A moment bootstrap for the t–J model on the chain at n = 1/2

Spin-½ electrons move on an infinite one-dimensional lattice, and the operators c are projected so that no site is doubly occupied. The bonds are j–(j+1). Each site has two bonds.

  H = Σ_bonds [−t T_ij + J(S_i·S_j − (1/4) n_i n_j)],

with T_ij = Σ_σ (c†_iσ c_jσ + h.c.), n_i = n_i↑ + n_i↓ and S_i the spin at i. Here t = 1 and J = 0.2. There are n = 1/2 electrons per site, and e is the ground-state energy per site. Which families of operators raise the lower bound on e most?

Bounds on e are rounded outwards (lower ones down, upper ones up), and a tiny safety margin can shift even round values. Gaps and percentages come from the rounded bounds.

For any operators O_a, the matrix ⟨O_a† O_b⟩ is positive semidefinite. The expectation values (moments) of a ground state averaged over the symmetries of H obey this. So the least energy of all symmetric moments that do, and that have the given density, is a lower bound, which a sum of squares certifies. The equation of motion
  [c_1↑, H] = −[c_0↑ + c_2↑] − 0.05 [n_0 + n_2] c_1↑ + 0.1([S_0 + S_2]·σ c_1)↑ + 0.5 n_1 [c_0↑ + c_2↑] − (S_1·σ [c_0 + c_2])↑
suggests which O to try, with σ the Pauli matrices.

Positive density matrices on single bonds, kept throughout, give e ≥ −1.00001. At that optimum the amplitudes g = ⟨c†_i↑ c_j↑⟩ around a site have Σg² = 2 × 0.250² ≈ 0.125, within Pauli's limit ⟨n↑⟩(1 − ⟨n↑⟩) = 0.250 × 0.750 ≈ 0.188. Operators are taken from windows: those of radius 0 to 10, counted in bonds, around the sites 0 1 2 3 4 5 6 7 hold 8, 10, 12, 14, …, 26 and 28 sites. Taking as O every c_i and c†_i in the largest window gives −0.84576. That optimum has Σg² = 2 × 0.207² ≈ 0.086. The site is empty, spin up or spin down with probabilities 0.500, 0.250 and 0.250, and Cauchy–Schwarz limits Σg² to 0.500 × 0.250 ≈ 0.125. With windows of radius 0, 1, 2, 3, 5, 8 and 10 this bound is −0.85963, −0.85453, −0.85287, −0.84977, −0.84809, −0.84643 and −0.84576.

Upper bounds come from trial states. Uncorrelated sites, filled at random, have energy −0.0125. A Fermi sea with one fixed spin direction on each site (a net spin of 0.25 per site) gives e ≤ −0.63661. Matrix-product states of bond dimension 16, 40 and 100 give e ≤ −0.65674, −0.65766 and −0.65782. A gap is the distance from a lower bound to −0.65782, relative to the energy −0.0125 + 0.65782 = 0.64532 gained over the uncorrelated sites.

Each round now tries every remaining family and keeps the best. One-site operators fill the window of radius 7, and the others that of radius 6, which has 19 bonds. Here a pair i, j is a bond; a triple i, j, k is any three connected sites; l is two bonds from i; ñ_i = n_i − 2/3. Adjoints and all spin components are included. The 5-site ρ is the density matrix of the sites 0 1 2 3 4. A ground state also has ⟨[H, O]⟩ = 0, which is tried for number-conserving O of low degree whose equation needs no new moments. Each entry is the rise of the rounded lower bound, in percent of the distance 0.18794 from −0.84576 to the upper bound, and 0 stands for anything under 0.05.
family | new moments at first | round 1 | round 2 | round 3 | round 4
{n_i, S_i, c†_i c_j} | 148 | 85.6 | kept | kept | kept
c_i c_j | 36 | 7.8 | 0 | 0 | 0
ñ_i c_j | 97 | 42.7 | 0 | 0 | 0
S_i c_j | 149 | 72.8 | 0.6 | 0 | 0
S_i S_j | 53 | 0 | 2.0 | 0.2 | 0.3
ñ_i ñ_j | 19 | 0 | 0 | 0 | 0
c_i c_j c_k | 77 | 0 | 0 | 0 | 0
c†_i c_l | 67 | 0 | 3.1 | 0.1 | 0.2
ñ_i c_l | 94 | 2.7 | 0 | 0 | 0
S_i S_l | 52 | 0 | 0.6 | 0.2 | kept
5-site ρ | 283 | 83.9 | 11.1 | kept | kept
⟨[H, O]⟩ = 0 | 0 | no equations | no equations | 0.1 | 0.1
Once {n_i, S_i, c†_i c_j} is in, the gain from c†_i c_l grows from 0% to 3.1%. Once {n_i, S_i, c†_i c_j} is in, the gain from S_i S_j grows from 0% to 2.0%. Most of what 5-site ρ offered in round 1 is also supplied by {n_i, S_i, c†_i c_j}. Most of what S_i c_j offered in round 1 is also supplied by {n_i, S_i, c†_i c_j}.

In the ladder each row adds to those above it. The last columns are some uncertified means at one optimum. Sums and limits use their unrounded values.
added | moments | largest matrix | seconds for this solve alone | lower bound | gap | T_ij | S_i·S_j | n_i n_j | Σg² | its Cauchy–Schwarz limit
bonds only | 4 | 2 | <0.1 | −1.00001 | 53% | 1.000 | 0.000 | 0.000 | 0.125 | 0.125
c_i | 30 | 28 | <0.1 | −0.84576 | 29% | 0.829 | −0.064 | 0.086 | 0.086 | 0.125
{n_i, S_i, c†_i c_j} | 178 | 61 | 0.2 | −0.68482 | 4.2% | 0.656 | −0.108 | 0.145 | 0.054 | 0.125
5-site ρ | 439 | 61 | 0.6 | −0.66387 | 0.94% | 0.640 | −0.084 | 0.151 | 0.051 | 0.125
S_i S_l | 530 | 79 | 0.8 | −0.66341 | 0.87% | 0.639 | −0.082 | 0.151 | 0.051 | 0.125
S_i S_j | 666 | 98 | 1 | −0.66288 | 0.78% | 0.640 | −0.077 | 0.151 | 0.051 | 0.125
all the others at once | 1533 | 153 | 9 | −0.66257 | 0.74% | 0.640 | −0.077 | 0.152 | 0.051 | 0.125

From the bound −0.66288 after round 4, leaving out {n_i, S_i, c†_i c_j} costs 0.02528; 5-site ρ costs 0.01660; S_i S_l costs 0.00067; S_i S_j costs 0.00053; c_i costs next to nothing.

The gap 0.00475 of the best bound splits among the terms of H by the difference of their uncertified means:
term | coefficient per site | mean in the bound | in the best trial state | part of the gap
T_ij | −1 | 0.6395 | 0.6359 | 0.0036
S_i·S_j | 0.2 | −0.0774 | −0.0714 | 0.0012
n_i n_j | −0.05 | 0.1515 | 0.1523 | −0.00004

Result: −0.66257 ≤ e ≤ −0.65782, a gap of 0.74%. The best mean-field energy found, −0.63661, is too high by 0.02121 to 0.02596.